Landau levels with both Rashba and Dresselhaus coupling

An electron in the continuum plane has H = ½π² + (σ_xπ_y − σ_yπ_x) + 0.8(σ_xπ_x − σ_yπ_y) − 0.05σ_z, with π = p + 0.25(−y, x) for a field B = 0.5, Pauli matrices σ and ħ = m = e = 1. With n the Landau index, the parity (−1)ⁿσ_z is conserved. Enclose E, the second Landau level of parity +1.

Bounds, including intermediate ones, are rounded outwards (lower ones down, upper ones up). Relative gaps and percentages come from the printed numbers.

The state (n, σ_z) has energy ½(n + ½) − 0.05σ_z. The Rashba term joins (n, ↑) to (n + 1, ↓), with the squared element 2·0.5·1²(n + 1) = (n + 1). The Dresselhaus term joins (n, ↓) to (n + 1, ↑), with 0.64(n + 1). The sector is a chain with energies aᵢ and bonds bᵢ from i to i + 1:
i | n, spin | aᵢ | bᵢ²
0 | 0, ↑ | 0.2 | 1
1 | 1, ↓ | 0.8 | 1.28
2 | 2, ↑ | 1.2 | 3
3 | 3, ↓ | 1.8 | 2.56
4 | 4, ↑ | 2.2 | 5
5 | 5, ↓ | 2.8 | 3.84
6 | 6, ↑ | 3.2 | 7
7 | 7, ↓ | 3.8 | 5.12
8 | 8, ↑ | 4.2 | 9
9 | 9, ↓ | 4.8 | 6.4
10 | 10, ↑ | 5.2 | 11
11 | 11, ↓ | 5.8 | 7.68
12 | 12, ↑ | 6.2 | 13
13 | 13, ↓ | 6.8 | 8.96

Cutting the chain gives upper bounds. For lower bounds, Cauchy–Schwarz trades each bond b of the tail for shifts −w and −b²/w of its two sites. If the tail then stays above ε, there are at most as many levels below ε as negative pivots dᵢ = aᵢ − ε − bᵢ²/dᵢ₊₁.

Keep 6 sites, with w alternating between 2 and 2.4 from b₅ on. Site 6 becomes 3.2 − 2.4 − 3.84/2 ≥ −1.12, and site 7 becomes 3.8 − 2 − 7/2.4 ≥ −1.12. Every two sites these rise by 0.36 and 0.17. At ε = −1.13:
  d₅ = 3.93 − 2 ≈ 1.93
  d₄ = 3.33 − 5/1.93 ≈ 0.73933
  d₃ = 2.93 − 2.56/0.73933 ≈ −0.5326
  d₂ = 2.33 + 3/0.5326 ≈ 7.96
  d₁ = 1.93 − 1.28/7.96 ≈ 1.769
  d₀ = 1.33 − 1/1.769 ≈ 0.76
With one negative pivot, E ≥ −1.13. The plain cut at ε = −0.51 has
  d₅ = 3.31
  d₄ = 2.71 − 5/3.31 ≈ 1.199426
  d₃ = 2.31 − 2.56/1.199426 ≈ 0.17565
  d₂ = 1.71 − 3/0.17565 ≈ −15.37
  d₁ = 1.31 + 1.28/15.37 ≈ 1.3933
  d₀ = 0.71 − 1/1.3933 ≈ −0.0077
With two negative pivots, E ≤ −0.51.

Keep 12 sites, with w alternating between 1.6 and 2.2 from b₁₁ on. Site 12 becomes 6.2 − 2.2 − 7.68/1.6 ≥ −0.8000, and site 13 becomes 6.8 − 1.6 − 13/2.2 ≥ −0.7091. Every two sites these rise by 0.20 and 0.091. At ε = −0.8841:
  d₁₁ = 6.6841 − 1.6 ≈ 5.0841
  d₁₀ = 6.0841 − 11/5.0841 ≈ 3.9204918884
  d₉ = 5.6841 − 6.4/3.9204918884 ≈ 4.0516517812
  d₈ = 5.0841 − 9/4.0516517812 ≈ 2.8627837354
  d₇ = 4.6841 − 5.12/2.8627837354 ≈ 2.8956309876
  d₆ = 4.0841 − 7/2.8956309876 ≈ 1.666664895
  d₅ = 3.6841 − 3.84/1.666664895 ≈ 1.38009755
  d₄ = 3.0841 − 5/1.38009755 ≈ −0.5388323
  d₃ = 2.6841 + 2.56/0.5388323 ≈ 7.435114
  d₂ = 2.0841 − 3/7.435114 ≈ 1.6806092
  d₁ = 1.6841 − 1.28/1.6806092 ≈ 0.9224714
  d₀ = 1.0841 − 1/0.9224714 ≈ 0.000056
With one negative pivot, E ≥ −0.8841. The plain cut at ε = −0.8766 has
  d₁₁ = 6.6766
  d₁₀ = 6.0766 − 11/6.6766 ≈ 4.429054842
  d₉ = 5.6766 − 6.4/4.429054842 ≈ 4.231596443
  d₈ = 5.0766 − 9/4.231596443 ≈ 2.949743122
  d₇ = 4.6766 − 5.12/2.949743122 ≈ 2.940855636
  d₆ = 4.0766 − 7/2.940855636 ≈ 1.69634035
  d₅ = 3.6766 − 3.84/1.69634035 ≈ 1.41290333
  d₄ = 3.0766 − 5/1.41290333 ≈ −0.4622125
  d₃ = 2.6766 + 2.56/0.4622125 ≈ 8.21518
  d₂ = 2.0766 − 3/8.21518 ≈ 1.711422
  d₁ = 1.6766 − 1.28/1.711422 ≈ 0.928684
  d₀ = 1.0766 − 1/0.928684 ≈ −0.00019
With two negative pivots, E ≤ −0.8766.

In exact arithmetic, with gaps relative to the cyclotron energy 0.5:
sites | first w | lower | upper | relative gap | seconds
2 | 1.9 | −1.6 | 1.6 | 6.4 | 0.02
3 | 2 | −1.5 | 0.7 | 4.4 | 0.02
4 | 1.8 | −1.4 | 0.0 | 2.8 | 0.03
5 | 2.5 | −1.23 | −0.28 | 1.9 | 0.03
6 | 2 | −1.13 | −0.51 | 1.2 | 0.03
8 | 1.9 | −0.91 | −0.74 | 0.34 | 0.03
10 | 1.7 | −0.888 | −0.844 | 0.088 | 0.03
12 | 1.6 | −0.8841 | −0.8766 | 0.015 | 0.04
15 | 2.1 | −0.88367 | −0.88339 | 5.6e-4 | 0.04
18 | 1.5 | −0.8836583 | −0.8836548 | 7.0e-6 | 0.04
22 | 1.5 | −0.8836580629 | −0.8836580584 | 9.0e-9 | 0.04

The eigenstate's weights on sites 0 to 11 are about 0.1596, 0.1874, 0.0848, 0.0046, 0.0408, 0.1069, 0.1474, 0.1228, 0.0765, 0.0417, 0.0172 and 0.0071, with the rest further along (uncertified). The unrounded weights of all sites give ⟨σ_z⟩ ≈ 0.057. Second-order perturbation theory from site 1 gives 0.8 + 1/0.6 − 1.28/0.4 ≈ −0.733, which is above the best upper bound by 30% of 0.5.

The first three levels of each parity:
parity | level | lower | upper
+1 | 1 | −1.37342 | −1.37341
+1 | 2 | −0.88366 | −0.88365
+1 | 3 | −0.40730 | −0.40729
−1 | 1 | −1.37221 | −1.37220
−1 | 2 | −0.87113 | −0.87112
−1 | 3 | −0.35840 | −0.35839
The ground level has parity +1, and the first gap lies between 0.00120 and 0.00122, against 0.1 without spin–orbit coupling.